Ising model on the strained honeycomb lattice, with J₁, J₂, J₄, J₄′, J₅ and h

The infinite strained honeycomb lattice has sites (0,0), (0,2), repeated with periods (1,3) and (−1,3), with metric R² = 4x² + y². Each site has a spin σ = ±1, and H = Σ J σᵢσⱼ − Σ h σᵢ, counting each pair once, with couplings labelled by symmetry class.

class | R² | example | pairs per site
1 | 4 | (0,0) to (0,2) | 1/2
2 | 5 | (1,−1) to (0,0) | 1
4 | 16 | (0,0) to (2,0) | 1
4′ | 16 | (0,−4) to (0,0) | 1/2
5 | 20 | (0,0) to (2,2) | 1

Bound the ground-state energy per site, E₀, for (J₁, J₂, J₄, J₄′, J₅, h) = (−3, 2, 1, −1, 1, 3), (3, 1, 1, −3, 2, 4), (6, −1, 2, 1, −1, 6), (−6, 2, −3, 2, −3, 3), (3, 1, 1, −1, 1, 3) and (12, 2, 4, −9, 6, 30).

With spatial averages M = ⟨σ⟩ and C = ⟨σᵢσⱼ⟩, the energy per site is E = (1/2)J₁C₁ + J₂C₂ + J₄C₄ + (1/2)J₄′C₄′ + J₅C₅ − hM. An inequality that holds in every state of a small cluster can be averaged over all the cluster's symmetry images. That makes it a linear constraint on these moments in any configuration, periodic or not. Below, a, b, c, … are the values on a cluster's sites, in order, and brackets give the classes of their pairs. Each step adds a constraint that the last optimum violates, and minimizes E again. The steps were picked from a wider search, with the final certificate known.

For (−3, 2, 1, −1, 1, 3), E = −3M − (3/2)C₁ + 2C₂ + C₄ − (1/2)C₄′ + C₅. Term by term, E ≥ −9 at the moments (M, C₁, C₂, C₄, C₄′, C₅) = (1, 1, −1, −1, 1, −1).
On the pair a (1,−1), b (0,0) [in class 2], L₁ = ⟨(1−a)(1−b)⟩ = 1 − 2M + C₂ ≥ 0. It was −2 at the last optimum; now linear programming gives E ≥ −6 at (0, 1, −1, −1, 1, −1).
On the triangle a (1,−1), b (0,0), c (2,0) [ab, ac in class 2; bc in 4], ⟨(a+b+c)²⟩ = 3 + 4C₂ + 2C₄ ≥ 1, as the sum is odd, so L₂ = 1 + 2C₂ + C₄ ≥ 0. It was −2; now E ≥ −11/2 at (1/2, 1, 0, −1, 1, −1).
On (0,0), (2,2) [in class 5], L₃ = ⟨(1−a)(1−b)⟩ = 1 − 2M + C₅ ≥ 0. It was −1; now E ≥ −9/2 at (1/2, 1, 0, −1, 1, 0).
On (0,0), (2,0) [in class 4], L₄ = ⟨(1−a)(1−b)⟩ = 1 − 2M + C₄ ≥ 0. It was −1; now E ≥ −13/3 at (1/3, 1, −1/3, −1/3, 1, −1/3).
The certificate is E + 13/3 = (1/3)L₁ + (5/6)L₂ + L₃ + (1/6)L₄ + (3/2)(1 − C₁) + (1/2)(1 − C₄′), in which no term is negative. From above, a search of periodic cells suggests σ = −1 only where x ≡ 0 mod 3 (6-site cell). Per cell 0 of 3, 4 of 6, 4 of 6, 0 of 3 and 4 of 6 pairs are antiparallel, which matches the optimum, so E₀ = −13/3.
Relative to the ordering energy (a uniformly random configuration’s energy minus this one’s), 13/3, the gap went 108%, 38%, 27%, 3.8%, 0, and dropping one constraint reopens it to 15% (L₁), 38% (L₂), 15% (L₃) or 3.8% (L₄). For general couplings the multipliers are (J₂ − 2J₄ − 2J₅ + h)/3 on L₁, (2J₂ + 2J₄ + 2J₅ − h)/6 on L₂, J₅ on L₃, (4J₄ + h − 2J₂ − 2J₅)/6 on L₄, −J₁/2 on (1 − C₁) and −J₄′/2 on (1 − C₄′). Varying h alone, the proof holds for 2 ≤ h ≤ 8. Below 2 the structure is beaten by σ = −1 only where x ≡ 0, 1 mod 4 (8-site cell), with moments (0, 1, 0, −1, 1, −1). Above 8 it is beaten by σ = +1 everywhere, with moments (1, 1, 1, 1, 1, 1).

For (3, 1, 1, −3, 2, 4), E = −4M + (3/2)C₁ + C₂ + C₄ − (3/2)C₄′ + 2C₅. With L₁ to L₄, E ≥ −6 at (0, −1, 0, −1, 1, −1).
On (0,0), (2,0), (0,2) [ac in 1; ab in 4; bc in 5], (a+b+c)² ≥ 1 gives L₅ = 1 + C₁ + C₄ + C₅ ≥ 0. It was −2; now E ≥ −5 at (1/2, −1, 0, 0, 1, 0).
On (0,0), (0,2) [in class 1], L₆ = ⟨(1−a)(1−b)⟩ = 1 − 2M + C₁ ≥ 0. It was −1, but (0, −1, −1, 1, 1, −1) still reaches −5.
On the parallelogram a (1,3), b (1,−1), c (0,0), d (2,2) [bc, da in 2; ab in 4′; cd in 5], one of a = b, b ≠ c, c ≠ d, d ≠ a must fail. Their failure rates obey (1 − C₄′)/2 + 2(1 + C₂)/2 + (1 + C₅)/2 ≥ 1, or L₇ = 2 + 2C₂ − C₄′ + C₅ ≥ 0. It was −2; now E ≥ −14/3 at (1/3, −1/3, −1/3, −1/3, 1, −1/3).
On the rectangle a (0,0), b (2,0), c (0,2), d (2,2) [ac, bd in 1; ab, cd in 4; ad, bc in 5], ⟨(a+b+c+d−1)²⟩ = 5 − 8M + 4C₁ + 4C₄ + 4C₅ ≥ 1, so L₈ = 1 − 2M + C₁ + C₄ + C₅ ≥ 0. It was −2/3; now E ≥ −4 at (1/3, −1/3, −1/3, 1/3, 1, −1/3).
The certificate is E + 4 = (1/2)L₃ + (1/2)L₆ + (1/2)L₇ + L₈ + (1 − C₄′). Take σ = −1 only where y ≡ 0, 1 mod 4 (8-site cell). Per cell 4 of 4, 4 of 8, 0 of 8, 0 of 4 and 8 of 8 pairs are antiparallel, and the moments are (0, −1, 0, 1, 1, −1), so E₀ = −4.
Relative to the ordering energy, 4, the gap went 50%, 25%, 25%, 17%, 0, and dropping one constraint reopens it to 13% (L₃), 8.3% (L₆), 25% (L₇) or 17% (L₈). The simpler choice of σ = −1 only where y ≡ 0, 5 mod 9 (6-site cell) has moments (1/3, −1/3, −1/3, 1, 1, −1/3), so the certificate's nonzero term is L₈ = 2/3, and it lies 2/3 above the lower bound.

For (6, −1, 2, 1, −1, 6), E = −6M + 3C₁ − C₂ + 2C₄ + (1/2)C₄′ − C₅. With L₁ to L₈, E ≥ −15/2 at (0, −1, 1, −1, −1, 1).
On the sites of L₂, (b+c−a)² ≥ 1 gives L₉ = 1 − 2C₂ + C₄ ≥ 0. It was −2; now E ≥ −13/2 at (0, −1, 0, −1, −1, 1).
The certificate is E + 13/2 = (3/2)L₄ + (3/2)L₆ + (1/2)L₉ + (3/2)(1 + C₁) + (1/2)(1 + C₄′) + (1 − C₅). Take σ = −1 only where 3x + 2y ≡ 0, 1, 3, 10 mod 12 (8-site cell). Per cell 4 of 4, 4 of 8, 8 of 8, 4 of 4 and 0 of 8 pairs are antiparallel, which matches the optimum, so E₀ = −13/2.
Relative to the ordering energy, 13/2, the gap went 15%, 0, and dropping one constraint reopens it to 46% (L₆) or 15% (L₉). Dropping just L₄ costs nothing. As C₄ = −1 + L₄ − L₆ + (1 + C₁), and C₄ ≥ −1 always, any configuration within ε of E₀ has −1 ≤ C₄ ≤ −1 + (2/3)ε.

For (−6, 2, −3, 2, −3, 3), E = −3M − 3C₁ + 2C₂ − 3C₄ + C₄′ − 3C₅. With L₁ to L₉, E ≥ −12 at (0, 1, −1, 1, −1, 1).
On a (0,0), b (0,2), c (1,3), d (1,−1) [ab in 1; bc, da in 2; cd in 4′], one of a = b, b ≠ c, c ≠ d, d ≠ a must fail. Their failure rates obey (1 − C₁)/2 + 2(1 + C₂)/2 + (1 + C₄′)/2 ≥ 1, or L₁₀ = 2 − C₁ + 2C₂ + C₄′ ≥ 0. It was −2; now E ≥ −23/2 at (1/2, 1, 0, 1, −1, 1).
On (0,−4), (0,0) [in class 4′], L₁₁ = ⟨(1−a)(1−b)⟩ = 1 − 2M + C₄′ ≥ 0. It was −1; now E ≥ −11 at (1/3, 1, −1/3, 1, −1/3, 1).
The certificate is E + 11 = L₁ + (1/2)L₁₀ + (1/2)L₁₁ + (5/2)(1 − C₁) + 3(1 − C₄) + 3(1 − C₅). Take σ = −1 only where y ≡ 0, 2 mod 9 (6-site cell). Per cell 0 of 3, 4 of 6, 0 of 6, 2 of 3 and 0 of 6 pairs are antiparallel, which matches the optimum, so E₀ = −11.
Relative to the ordering energy, 11, the gap went 9.1%, 4.5%, 0, and dropping one constraint reopens it to 18% (L₁), 9.1% (L₁₀) or 4.5% (L₁₁). The simpler choice of σ = −1 only where x ≡ 0 mod 2 (4-site cell) has moments (0, 1, −1, 1, 1, 1), so the certificate's nonzero term is L₁₁ = 2, and it lies (1/2)·2 = 1 above the lower bound.

For (3, 1, 1, −1, 1, 3), E = −3M + (3/2)C₁ + C₂ + C₄ − (1/2)C₄′ + C₅. With L₁ to L₁₁, E ≥ −5/2 at (1/4, −1/2, −1/2, 0, 1, 0).
On a (1,3), b (1,−1), c (0,0), d (0,2) [cd in 1; bc, da in 2; ab in 4′], one of a = b, b ≠ c, c ≠ d, d ≠ a must fail. Their failure rates obey (1 − C₄′)/2 + 2(1 + C₂)/2 + (1 + C₁)/2 ≥ 1, or L₁₂ = 2 + C₁ + 2C₂ − C₄′ ≥ 0. It was −1/2; now E ≥ −7/3 at (1/3, −1/3, −1/3, −1/3, 1, 1/3).
On a (1,−1), b (0,0), c (2,0), d (0,2), e (1,3) [bd in 1; ab, ac, de in 2; ad, be, ce in a further class 3, with R² = 13; bc in 4; ae in 4′; cd in 5], ⟨(2a+b+c+d−e−1)²⟩ = 9 − 8M + 2C₁ + 6C₂ + 2C₄ − 4C₄′ + 2C₅ ≥ 1, so L₁₃ = 4 − 4M + C₁ + 3C₂ + C₄ − 2C₄′ + C₅ ≥ 0. It was −2/3; now E ≥ −9/4 at (1/4, −1/2, −1/2, 0, 1/2, 0).
On a (1,−1), b (0,0), c (2,0), d (0,2), e (1,3), add these lines, whose means follow the arrows:
  −(a + b + c + d) → −4M
  bd → C₁
  ab + ac + de → 3C₂
  bc → C₄
  −ae → −C₄′
  cd → C₅
Over 2⁵ states the least sum is −3, so L₁₄ = 3 − 4M + C₁ + 3C₂ + C₄ − C₄′ + C₅ ≥ 0. It was −1/2; now E ≥ −11/5 at (1/5, −3/5, −1/5, −3/5, 1, 3/5).
The certificate is E + 11/5 = (3/10)L₆ + (4/5)L₈ + (1/5)L₁₂ + (1/5)L₁₄ + (1/10)(1 − C₄′). Take σ = −1 only where 3x − 2y ≡ 0, 2, 8, 9 mod 15 (10-site cell). Per cell 4 of 5, 6 of 10, 4 of 10, 0 of 5 and 6 of 10 pairs are antiparallel, and the moments are (1/5, −3/5, −1/5, 1/5, 1, −1/5), so E₀ = −11/5.
Relative to the ordering energy, 11/5, the gap went 14%, 6.1%, 2.3%, 0, and dropping one constraint reopens it to 14% (L₆), 16% (L₈), 6.1% (L₁₂) or 2.3% (L₁₄). The simpler choice of σ = −1 only where y ≡ 2 mod 3 (2-site cell) has moments (0, −1, −1, 1, −1, −1), so the certificate's nonzero term is 1 − C₄′ = 2, and it lies (1/10)·2 = 1/5 above the lower bound.

For (12, 2, 4, −9, 6, 30), E = −30M + 6C₁ + 2C₂ + 4C₄ − (9/2)C₄′ + 6C₅. With L₁ to L₁₄, E ≥ −39/2 at (1/2, 0, 0, 0, 1, 0).
On a (1,−1), b (0,0), c (2,0), d (0,2), e (2,2), f (1,3), add:
  −(a + f) − 2(b + c + d + e) → −10M
  bd + ce → 2C₁
  ab + ac + df + ef → 4C₂
  bc + de → 2C₄
  −af → −C₄′
  be + cd → 2C₅
Over 2⁶ states the least sum is −5, so L₁₅ = 5 − 10M + 2C₁ + 4C₂ + 2C₄ − C₄′ + 2C₅ ≥ 0. It was −1; now E ≥ −19 at (1/2, 0, 1/4, 0, 1, 0).
The certificate is E + 19 = (19/4)L₃ + (11/4)L₄ + (19/4)L₆ + (1/4)L₈ + (1/2)L₁₅ + 4(1 − C₄′). Take σ = −1 only where 6x + y ≡ 0, 3, 20, 23 mod 24 (16-site cell). Per cell 4 of 8, 6 of 16, 8 of 16, 0 of 8 and 8 of 16 pairs are antiparallel, which matches the optimum, so E₀ = −19.
Relative to the ordering energy, 19, the gap went 2.6%, 0, and dropping one constraint reopens it to 50% (L₃), 7.9% (L₄), 50% (L₆), 0.88% (L₈) or 2.6% (L₁₅). For general couplings the multipliers are (4J₅ + 2h − 2J₁ − 3J₂ − 4J₄)/8 on L₃, (4J₄ + 2h − 2J₁ − 3J₂ − 4J₅)/8 on L₄, (2J₁ − 3J₂ − 4J₄ − 4J₅ + 2h)/8 on L₆, (2J₁ − J₂ + 4J₄ + 4J₅ − 2h)/8 on L₈, J₂/4 on L₁₅ and (−J₂ − 2J₄′)/4 on (1 − C₄′). Varying h alone, the proof holds for 19 ≤ h ≤ 31. Above 31 the structure is beaten by σ = −1 only where 3x − 2y ≡ 0, 8 mod 15 (10-site cell), with moments (3/5, 1/5, 1/5, 1/5, 1, 1/5).

The searches whose results were kept took 0.7 s.